Excited levels of a Song–Lin-type potential for bottomonium, bounded by tangent power laws

In the continuum in three dimensions, H = −0.2∇² + V(r), in GeV and GeV⁻¹, for two quarks of mass 5, with V(r) = −0.9/√r + 0.5√r. A level (n,ℓ) has n radial nodes and angular momentum ℓ. Bound (0,5), (1,4), (3,1), (4,0), (1,5), (6,0), (2,8), (8,1) and (0,20), with errors relative to each level's kinetic energy.

Bounds are rounded outwards (lower ones down, upper ones up). Errors and gaps come from the printed numbers.

Here V′ = 0.05(9/r + 5)/√r is positive, and V″ = −0.025(27 + 5r)/r^(5/2). If V is a convex function of h(r), each tangent c + a h lies below V and bounds every level from below, by min–max. Concavity gives upper bounds. Any contact radius t is valid. The tables round the best t, and give the tangent's a and c, the level in the potential a h, and the bound that results. Errors are measured from the middle of the node count's intervals, in the last table.

For h = −1/r, rV″ + 2V′ = 0.075(3/r + 5)/√r is positive, so V is convex in h. Then a = 0.05√t (9 + 5t) and c = 0.15(5t − 3)/√t. The Coulomb levels give E ≥ c − 1.25a²/N², with N = n + ℓ + 1. This is best where t³V′ = 0.05t^(3/2) (9 + 5t) equals 0.4N².
level | N | t | a | c | level of a h | lower | error
(0,5) | 6 | 4.4 | 3.251 | 1.3587 | −0.3670 | 0.991 | 8.1%
(1,4) | 6 | 4.4 | 3.251 | 1.3587 | −0.3670 | 0.991 | 23%
(3,1) | 5 | 3.7 | 2.645 | 1.2087 | −0.3498 | 0.858 | 60%
(4,0) | 5 | 3.7 | 2.645 | 1.2087 | −0.3498 | 0.858 | 74%
(1,5) | 7 | 5.1 | 3.8956 | 1.4945 | −0.3871 | 1.107 | 21%
(6,0) | 7 | 5.1 | 3.8956 | 1.4945 | −0.3871 | 1.107 | 78%
(2,8) | 11 | 7.5 | 6.367 | 1.8896 | −0.4188 | 1.470 | 23%
(8,1) | 10 | 6.9 | 5.713 | 1.7988 | −0.4080 | 1.390 | 75%
(0,20) | 21 | 13.1 | 13.4822 | 2.59021 | −0.51522 | 2.074 | 2.8%

For h = r², rV″ − V′ = −0.375(3/r + 1)/√r is negative, so V is concave in h. Then a = 0.025(9 + 5t)/t^(5/2) and c = 0.375(t − 3)/√t. The oscillator gives E ≤ c + M√(0.2a), with M = 4n + 2ℓ + 3. This is best where t³V′ = 0.05t^(3/2) (9 + 5t) equals 0.1M².
level | M | t | a | c | level of a h | upper | error
(0,5) | 13 | 4.7 | 0.016966 | 0.2941 | 0.7573 | 1.052 | 8.2%
(1,4) | 15 | 5.4 | 0.013282 | 0.3873 | 0.7731 | 1.161 | 21%
(3,1) | 17 | 6 | 0.011057 | 0.4593 | 0.7994 | 1.259 | 42%
(4,0) | 19 | 6.6 | 0.009383 | 0.5255 | 0.8231 | 1.349 | 47%
(1,5) | 17 | 6 | 0.011057 | 0.4593 | 0.7994 | 1.259 | 18%
(6,0) | 27 | 9 | 0.005556 | 0.7500 | 0.9000 | 1.650 | 45%
(2,8) | 27 | 9 | 0.005556 | 0.7500 | 0.9000 | 1.650 | 18%
(8,1) | 37 | 11.8 | 0.003554 | 0.9607 | 0.9865 | 1.948 | 42%
(0,20) | 43 | 13.4 | 0.0028906 | 1.0654 | 1.0339 | 2.100 | 2.3%

For h = −1/√r, rV″ + 3V′/2 = 0.25/√r is positive, so V is convex in h. Then a = 0.9 + 0.5t and c = √t. By scaling, E ≥ c + 0.2ε(5a)^(4/3), where ε is a node-count bound for −∇² − 1/√r.
level | ε | t | a | c | level of a h | lower | error
(0,5) | −0.14131 | 4.5 | 3.1500 | 2.1213 | −1.1158 | 1.005 | 4.4%
(1,4) | −0.13769 | 4.6 | 3.2000 | 2.1448 | −1.1103 | 1.034 | 12%
(3,1) | −0.14402 | 4.4 | 3.1000 | 2.0976 | −1.1132 | 0.984 | 28%
(4,0) | −0.13864 | 4.6 | 3.2000 | 2.1448 | −1.1179 | 1.026 | 33%
(1,5) | −0.12494 | 5.3 | 3.5500 | 2.3022 | −1.1570 | 1.145 | 11%
(6,0) | −0.11013 | 6.3 | 4.0500 | 2.5100 | −1.2157 | 1.294 | 36%
(2,8) | −0.09224 | 7.9 | 4.8500 | 2.8107 | −1.2949 | 1.515 | 13%
(8,1) | −0.088178 | 8.4 | 5.1000 | 2.8983 | −1.3237 | 1.574 | 36%
(0,20) | −0.061851 | 13.2 | 7.50000 | 3.63318 | −1.55269 | 2.0804 | 1.5%

For h = √r, rV″ + V′/2 = −0.45/r^(3/2) is negative, so V is concave in h. Then a = 0.9/t + 0.5 and c = −1.8/√t. By scaling, E ≤ c + 0.2ε(5a)^(4/5), where ε is a node-count bound for −∇² + √r.
level | ε | t | a | c | level of a h | upper | error
(0,5) | 3.4425 | 4.6 | 0.695652 | −0.83925 | 1.86635 | 1.0271 | 1.5%
(1,4) | 3.5728 | 5 | 0.68000 | −0.80498 | 1.90205 | 1.098 | 4.4%
(3,1) | 3.6474 | 5.2 | 0.67308 | −0.7894 | 1.9259 | 1.137 | 11%
(4,0) | 3.7934 | 5.7 | 0.65789 | −0.7539 | 1.9668 | 1.213 | 14%
(1,5) | 3.7705 | 5.6 | 0.66071 | −0.7606 | 1.9616 | 1.201 | 3.3%
(6,0) | 4.3647 | 7.8 | 0.61538 | −0.6445 | 2.1452 | 1.501 | 11%
(2,8) | 4.5308 | 8.4 | 0.60714 | −0.6211 | 2.2030 | 1.582 | 2.5%
(8,1) | 4.958 | 10.2 | 0.58824 | −0.5636 | 2.3505 | 1.787 | 8.1%
(0,20) | 5.6054 | 13.2 | 0.56818182 | −0.4954337 | 2.5846544 | 2.08923 | 0.19%

A validated node count gives the true levels. They are shown with the gap between the best bounds above, the uncertified kinetic energy and mean radius, and the local power 1 + rV″/V′ there:
level | E between | envelope gap | ⟨T⟩ | ⟨r⟩ | power
(0,5) | 1.02146 and 1.02147 | 5.9% | 0.374 | 4.66 | 0.22
(1,4) | 1.0810 and 1.0811 | 17% | 0.384 | 5.15 | 0.24
(3,1) | 1.0931 and 1.0932 | 39% | 0.394 | 5.50 | 0.25
(4,0) | 1.1582 and 1.1583 | 46% | 0.405 | 5.99 | 0.27
(1,5) | 1.1880 and 1.1881 | 14% | 0.395 | 5.79 | 0.26
(6,0) | 1.4514 and 1.4515 | 47% | 0.439 | 8.17 | 0.32
(2,8) | 1.5707 and 1.5708 | 15% | 0.443 | 8.67 | 0.33
(8,1) | 1.7480 and 1.7481 | 45% | 0.478 | 10.8 | 0.36
(0,20) | 2.088259 and 2.088260 | 1.7% | 0.517 | 13.3 | 0.38

Of the eight steps between these levels in order of energy, the envelopes prove (0,5) < (1,4), (1,5) < (6,0), (6,0) < (2,8) and (8,1) < (0,20). Convexity in −1/r itself (Baumgartner–Grosse–Martin) puts (1,4) above (0,5) and (4,0) above (3,1), in fact by 0.060 and 0.065.